16 repelling beads joined by 32 springs into a circulant graph

Classical beads a to p move in three dimensions. Each of the springs ab, ag, ai, am, bc, bj, bp, cd, ch, cm, de, di, dp, ef, ej, eo, fg, fk, fn, gh, gl, hi, hn, ij, jk, kl, kp, lm, lo, mn, no, op has the energy r²/2, and each of the 120 pairs of beads adds 1/r, r being their distance. Springs can cross. Enclose the lowest energy E₀.

Bounds are rounded outwards (lower ones down, upper ones up), the best c down, and energies in other dimensions up. Unless stated otherwise, gaps come from the printed bounds.

For any w > 0, 1/r ≥ m(w) − wr²/2 with m = (3/2)w^(1/3), and equality at w = 1/r³. Giving each pair a weight w leaves Σ m(w) plus a quadratic form in the positions, with the matrix Ω = L − L(w), where L is the springs' graph Laplacian and L(w) that of the weights. So Ω ⪰ 0 proves E₀ ≥ Σ m(w).

Equal weights. The degrees are 4, 4, 4, 4, 4, 4, 4, 4, 4, 4, 4, 4, 4, 4, 4, 4, and det(λ − L) = λ(λ − 4)(λ − 6)²(λ² − 8λ + 14)²(λ⁴ − 16λ³ + 88λ² − 200λ + 158)². Its lowest nonzero root, 1.8204, must cover the eigenvalue 16w of L(w), so w = 0.1137 (rounded down) and E₀ ≥ 87.20.

Paths. There are 32, 64, 24 pairs at graph distances D = 1, 2, 3. Try w = c/D³. By Cauchy–Schwarz a pair's r² is at most D times the sum of r² along a shortest path, so it loads each spring there by c/D², shared equally among such paths. The loads, divided by c, are
ab ag bp cd cm de ef fg hi hn ij jk kl lm no op: 1 + 4/4 + (5/2)/9 = 2.2778
ai am bc bj ch di dp ej eo fk fn gh gl kp lo mn: 1 + 4/4 + 2/9 = 2.2222
Loads up to 1 keep Ω ⪰ 0, so c ≈ 0.4390. The unrounded c gives m ≈ 1.1400, 0.5700, 0.3800 and E₀ ≥ 82.08. Testing Ω directly allows c = 0.5913, for 90.64.

Free weights. E is convex in the Gram matrix of the beads, so its minimum in 15 dimensions is easy to find, and its unrounded distances give the best w, here rounded down.
pairs | D | r | w | m | r in 3D
ab ag bp cd cm de ef fg hi hn ij jk kl lm no op | 1 | 1.409 | 0.357 | 1.0641 | 1.17–1.65
ai am bc bj ch di dp ej eo fk fn gh gl kp lo mn | 1 | 1.424 | 0.345 | 1.0520 | 0.93–1.68
ac ah bd bi ci dj ek ep fl fo gm gn hm jp ko ln | 2 | 1.534 | 0.276 | 0.9766 | 1.03–1.88
ad an be bh cg cj dk el fm fp go hl im ip jo kn | 2 | 2.268 | 0.0857 | 0.6613 | 1.45–2.48
af ap bg bo ce cl df dm eg hj ho ik in jl km np | 2 | 2.394 | 0.0729 | 0.6266 | 1.87–2.80
aj al bk bm cn cp dh do ei en fh fj gi gk lp mo | 2 | 1.997 | 0.125 | 0.7500 | 1.72–2.33
ae ao bf bn cf ck dg dl em gp hk hp il io jm jn | 3 | 2.681 | 0.0518 | 0.5592 | 1.81–3.08
ak bl co dn eh fi gj mp | 3 | 2.288 | 0.0835 | 0.6556 | 2.35–2.75
Ω has the diagonal 1.29, 1.29, 1.29, 1.29, 1.29, 1.29, 1.29, 1.29, 1.29, 1.29, 1.29, 1.29, 1.29, 1.29, 1.29, 1.29, and exact elimination finds only the positive pivots 1.29, 0.969, 0.954, 0.926, 0.844, 0.819, 0.545, 0.585, 0.270, 0.121, 0.242, 0.03, 0.03, 0.02, 0.02. So E₀ ≥ 96.28. Weights of 14 digits (0.03 s) give 96.34, and with the best of 150 descents in 3D,
96.34 ≤ E₀ ≤ 99.56.

Relative to the upper bound, the gap is 12% with equal weights, 18% with paths, 9.0% with the best c and 3.2% with free weights. The relaxed optimum spans 4 dimensions (numerically), with Σx² = 10.5, 10.5, 5.05, 5.05 along its principal axes. The trial has Σx² = 13.2, 12.5, 7.01. Of the gap, from unrounded values, 6.2% is the quadratic form Ω, and the tangents lose 93.8%, led by the rows of ac (34.0%), ai (22.4%) and ad (9.4%). The best energies found in 1D (156.16) and in 2D (105.45) obey the same bound.